A two-dimensional exciton on an ionized acceptor in a cavity of radius 0.4: a lower bound from the local energy, built term by term

Particles 1 and 2 move in the xy plane with masses 1 and 2 and charges −1 and 1, around a fixed particle 3 of charge −1. The distances of 1 and 2 from 3 are a and b, and from each other u. Throughout, ∇² stands for Σ∇ᵢ²/mᵢ and ∇f·∇g for Σ∇ᵢf·∇ᵢg/mᵢ, summed over the moving particles. A hard wall confines them to a ≤ 0.4 and b ≤ 0.4. E is the ground-state energy. In units with ħ = 1, in which the Coulomb energy of unit charges at unit distance is 1,
  H = −∇²/2 + V, with V = 1/a − 1/b − 1/u.
A large variational calculation gives E ≈ 18.092 (computed). The task is to prove a lower bound without a basis set.

The configurations are |a − b| ≤ u ≤ a + b, with a ≤ 0.4 and b ≤ 0.4. The cosines of the triangle's angles at 1, 2 and 3 are c₁ = (a² + u² − b²)/(2au), c₂ = (b² + u² − a²)/(2bu) and c = (a² + b² − u²)/(2ab). The lowest state is unique and has no nodes, so it is a function of a, b and u. With Δ = ∇²,
  |∇a|² = 1, |∇b|² = 1/2, |∇u|² = 3/2, ∇a·∇b = 0, ∇a·∇u = c₁, ∇b·∇u = c₂/2, Δa = 1/a, Δb = 1/(2b), Δu = 3/(2u).

The local energy of φ = exp(−S) is
  W = Hφ/φ = V + ΔS/2 − |∇S|²/2.
For any state ψ of this form, integration by parts gives ⟨ψ|H − W|ψ⟩ = ∫|∇ψ − ψ∇φ/φ|²/2 ≥ 0, so E ≥ inf W (Barta's inequality). Here S must be finite inside the region. It may have cusps, but no kink across a surface, which would add a delta function to W. W is concave in the coefficients of S, so optimizing them is a convex problem with one constraint for each configuration, and only a few constraints are active. Adding a multiple of f to S changes W at the rate Δf/2 − ∇S·∇f. It can raise the best bound by at most its coefficient times the sum of these rates, weighted by the active constraints' Lagrange multipliers. Limits are for ε → 0⁺. Where W diverges, the constraint is that its leading coefficient is not negative, and the rates are those of that coefficient. The rates use the printed coefficients. Multipliers and optimized values are only computed. The multipliers add up to 1, apart from those where W diverges, and negligible ones are left out. “Proved” means that W ≥ the bound, with its denominators cleared, was verified rigorously for all configurations by Bernstein subdivision. Proved bounds are rounded down, and the gaps and their percentages come from the bounds and E as printed.

Start with S = αa + βb + γu + δ ln(0.16 − a²) + η ln(0.16 − b²), for which
  W = (α + 2)/(2a) + (β − 4)/(4b) + (3γ − 4)/(4u) − 3γ²/4 − 2δ/(0.16 − a²) − 2δa²/(0.16 − a²)² − η/(0.16 − b²) − ηb²/(0.16 − b²)² − (α − 2δa/(0.16 − a²))²/2 − (β − 2ηb/(0.16 − b²))²/4 − γc₁(α − 2δa/(0.16 − a²)) − γc₂(β − 2ηb/(0.16 − b²))/2.
With η = −0.3, δ = −1, γ = 1.34, β = 4 and α = −0.7, E ≥ 10.4 is proved, which leaves a gap of 7.7 to the computed E.
At the optimum, the active constraints are:
  (1) a = 0.163, b = 0.231, u = 0.394 (in line on opposite sides of 3): multiplier 1
  (2) a = 0.4 − ε, b = 0.3 − ε, u = 0.1 (particle 1 at the wall, in line on the same side of 3): ε²W → −δ²/2 − δ/2, multiplier 21
  (3) a = 0.1 + ε, b = ε, u = 0.1 (particle 2 at 3, in line on the same side of 3): εW → β/4 − 1, multiplier 8.7
  (4) a = 0.1, b = 0.1, u = ε (particles 1 and 2 together): εW → 3γ/4 − 1, multiplier 5.9
Constraint (1) lies on b = a + ℓ, u = 2a + ℓ for some ℓ, where
  W = (α + 2)/(2a) − 25η/((2 + 5a + 5ℓ)(2 − 5a − 5ℓ)) − 625η(a + ℓ)²/((2 + 5a + 5ℓ)²(2 − 5a − 5ℓ)²) + (3γ − 4)/(4(2a + ℓ)) − 50δ/(4 − 25a²) − 1250δa²/(4 − 25a²)² + (β − 4)/(4(a + ℓ)) − (α + γ − 50δa/(4 − 25a²))²/2 − (β + γ − 50η(a + ℓ)/((2 + 5a + 5ℓ)(2 − 5a − 5ℓ)))²/4.

Each new term comes from a scan of simple ones, with constants sized from the variational wave function. Every candidate in turn is added, with all the coefficients roughly optimized, and one is picked by how much of the gap it closes, with a penalty for a long Δf. The other candidates shown are sampled afterwards, favouring those that gain, but leaving out any that beat it or nearly tie. Pairs of the candidates shown are tried too, though some may be skipped. A pair is kept only if it looks clearly better than those tried that include the term picked and have no tiny coefficient. The search also tries dropping a term that it added earlier, or changing any constant in it. These tries are reported only when they are adopted.

Round 1. About 200 candidates are tried for a term ζf, including these:
  f = ab/(0.1 + a + b)², Δf = a/(2b(0.1 + a + b)²) + b/(a(0.1 + a + b)²) − 3a/(0.1 + a + b)³ − 6b/(0.1 + a + b)³ + 9ab/(0.1 + a + b)⁴.
  f = a³, Δf = 9a.
  f = a², Δf = 4.
  f = ab/(1 + a + b)², Δf = a/(2b(1 + a + b)²) + b/(a(1 + a + b)²) − 3a/(1 + a + b)³ − 6b/(1 + a + b)³ + 9ab/(1 + a + b)⁴.
With all the coefficients optimized again:
  f | rates at (1), (2), (3), (4) | weighted sum | best ζ | bound
  ab/(0.1 + a + b)² | −2.4, 0, 0.63, 0 | 3.1 | no gain (meaning under about 1% of what is left to gain)
  a³ | 0.49, 0, 0, 0 | 0.49 | 6.2 | 12.8
  a² | 0.99, 0, 0, 0 | 0.99 | 3.3 | 13.6
  ab/(1 + a + b)² | −0.31, 0, 0.021, 0 | −0.13 | no gain
Keep a², so that S = αa + βb + γu + δ ln(0.16 − a²) + η ln(0.16 − b²) + ζa².
With ζ = 3.3, η = −0.3, δ = −1, γ = 1.34, β = 4 and α = −1.7, E ≥ 13.4 is proved, which leaves a gap of 4.7.
At the optimum, the active constraints are:
  (1) a = 0.234, b = 0.234, u = 0.468 (in line on opposite sides of 3): multiplier 0.77
  (2) a = 0.05, b = 0.23, u = 0.18 (in line on the same side of 3): multiplier 0.23
  (3) a = 0.4 − ε, b = 0.3 − ε, u = 0.1 (particle 1 at the wall, in line on the same side of 3): ε²W → −δ²/2 − δ/2, multiplier 12
  (4) a = 0.1 + ε, b = ε, u = 0.1 (particle 2 at 3, in line on the same side of 3): εW → β/4 − 1, multiplier 8.6
  (5) a = 0.1, b = 0.1, u = ε (particles 1 and 2 together): εW → 3γ/4 − 1, multiplier 7.8
Constraint (1) lies on a = b, u = 2b, where
  W = (4α + 2β + 3γ − 4)/(8b) + 2ζ − 25(2δ + η)/(4 − 25b²) − 625(2δ + η)b²/(4 − 25b²)² − (α + γ + 2ζb − 50δb/(4 − 25b²))²/2 − (β + γ − 50ηb/(4 − 25b²))²/4.

Round 2. About 200 candidates are tried for a term κf, including these:
  f = ln(0.3 + a − b + u), Δf = 1/(a(0.3 + a − b + u)) − 1/(2b(0.3 + a − b + u)) + 3/(2u(0.3 + a − b + u)) − (3 + 2c₁ − c₂)/(0.3 + a − b + u)².
  f = ln(0.2 + b² + u²), Δf = 10(4 + 5a² + 10b²)/(1 + 5b² + 5u²)².
  f = abu, Δf = 3ab/(2u) + au/(2b) + bu/a + ac₂ + 2bc₁.
  f = 1/(1 + a + u), Δf = −1/(a(1 + a + u)²) − 3/(2u(1 + a + u)²) + (5 + 4c₁)/(1 + a + u)³.
  f = u², Δf = 6.
With all the coefficients optimized again:
  f | rates at (1), (2), (3), (4), (5) | weighted sum | best κ | bound
  ln(0.3 + a − b + u) | −15, 44, 0, −0.5, 2.5 | 14 | 0.11 | 14.4
  ln(0.2 + b² + u²) | −17, −0.99, 0, 0, 0 | −13 | −0.32 | 15.8
  abu | −0.68, 0.26, 0, 0.0025, 0.0075 | −0.38 | no gain
  1/(1 + a + u) | 4.7, −6.9, 0, 0, −0.62 | −2.8 | −0.61 | 14.0
  u² | −5.4, 1.1, 0, 0, 0 | −3.9 | −0.81 | 15.5
Keep ln(0.2 + b² + u²), so that S = αa + βb + γu + δ ln(0.16 − a²) + η ln(0.16 − b²) + ζa² + κ ln(0.2 + b² + u²).
With κ = −0.3, ζ = 3.5, η = −0.7, δ = −0.99, γ = 1.36, β = 4.02 and α = −1.26, E ≥ 15.7 is proved, which leaves a gap of 2.4.
At the optimum, the active constraints are:
  (1) a = 0.091, b = 0.145, u = 0.054 (in line on the same side of 3): multiplier 0.35
  (2) a = 0.134, b = 0.033, u = 0.167 (in line on opposite sides of 3): multiplier 0.33
  (3) a = 0.26, b = 0.29, u = 0.55 (in line on opposite sides of 3): multiplier 0.25
  (4) a = 0.342, b = 0.249, u = 0.093 (in line on the same side of 3): multiplier 0.07

Round 3. About 200 candidates are tried for a term νf, including these:
  f = abu/(2 + a + b + u)².
  f = ln(0.1 + a − b + u), Δf = 1/(a(0.1 + a − b + u)) − 1/(2b(0.1 + a − b + u)) + 3/(2u(0.1 + a − b + u)) − (3 + 2c₁ − c₂)/(0.1 + a − b + u)².
  f = ln(0.03 + a²), Δf = 4/(0.03 + a²) − 4a²/(0.03 + a²)².
  f = (b − u)/(0.2 + a), Δf = 1/(2b(0.2 + a)) − 3/(2u(0.2 + a)) − (b − u)/(a(0.2 + a)²) + 2c₁/(0.2 + a)² + 2(b − u)/(0.2 + a)³.
With all the coefficients optimized again:
  f | rates at (1), (2), (3), (4) | weighted sum | best ν | bound
  abu/(2 + a + b + u)² | 0.0096, 0.032, −0.17, −0.13 | −0.038 | −4.9 | 15.92
  ln(0.1 + a − b + u) | 180, −26, −24, −110 | 41 | 0.0068 | 15.97
  ln(0.03 + a²) | 44, 12, −31, −81 | 5.9 | 0.096 | 16.15
  (b − u)/(0.2 + a) | −54, 24, 9.9, 23 | −6.9 | −0.026 | 15.90
Keep ln(0.03 + a²), so that S = αa + βb + γu + δ ln(0.16 − a²) + η ln(0.16 − b²) + ζa² + κ ln(0.2 + b² + u²) + ν ln(0.03 + a²).
With ν = 0.1, κ = −0.35, ζ = 3.5, η = −0.7, δ = −0.999, γ = 1.41, β = 4.1 and α = −1.89, E ≥ 16.09 is proved, which leaves a gap of 2.0.
At the optimum, the active constraints are:
  (1) a = 0.236, b = 0.289, u = 0.525 (in line on opposite sides of 3): multiplier 0.2798
  (2) a = 0.16, b = 0.03, u = 0.19 (in line on opposite sides of 3): multiplier 0.27
  (3) a = 0.06, b = 0.11, u = 0.05 (in line on the same side of 3): multiplier 0.24
  (4) a = 0.28, b = 0.19, u = 0.09 (in line on the same side of 3): multiplier 0.21
  (5) a = 0.396, b = 0.296, u = 0.1 (in line on the same side of 3): multiplier 0.0002

Round 4. Try other constants in the term ln(0.2 + b² + u²), written as ln(k + b² + u²):
  k = 0.03: 13.92
  k = 0.1: 15.42
  k = 0.5: 16.50
  k = 1: 16.37
Keep k = 0.5, so that S = αa + βb + γu + δ ln(0.16 − a²) + η ln(0.16 − b²) + ζa² + κ ln(0.5 + b² + u²) + ν ln(0.03 + a²).
With ν = 0.1, κ = −0.62, ζ = 3.6, η = −0.8, δ = −0.999, γ = 1.334, β = 4.02 and α = −1.93, E ≥ 16.45 is proved, which leaves a gap of 1.6.

So far, S = −1.93a + 4.02b + 1.334u − 0.999 ln(0.16 − a²) − 0.8 ln(0.16 − b²) + 3.6a² − 0.62 ln(0.5 + b² + u²) + 0.1 ln(0.03 + a²)
gives E ≥ 16.45. The gap is 21% of the first one. Optimized, all the terms give 16.50, and leaving out one that was added earlier would give:
  without a²: 13.0
  without ln(0.5 + b² + u²): 13.6

The search went further. Those steps are left out, as each gained little or was not proved, but they did lead to a better bound. The best one proved is E ≥ 16.59, which leaves a gap of 1.5, and comes from
  S = −1.95a + 4.03b + 1.36u − 0.986 ln(0.16 − a²) − 0.8 ln(0.16 − b²) + 4a² − 0.63 ln(0.5 + b² + u²) + 0.08 ln(0.03 + a²) − 0.006(a − b)²/(0.05 + u)².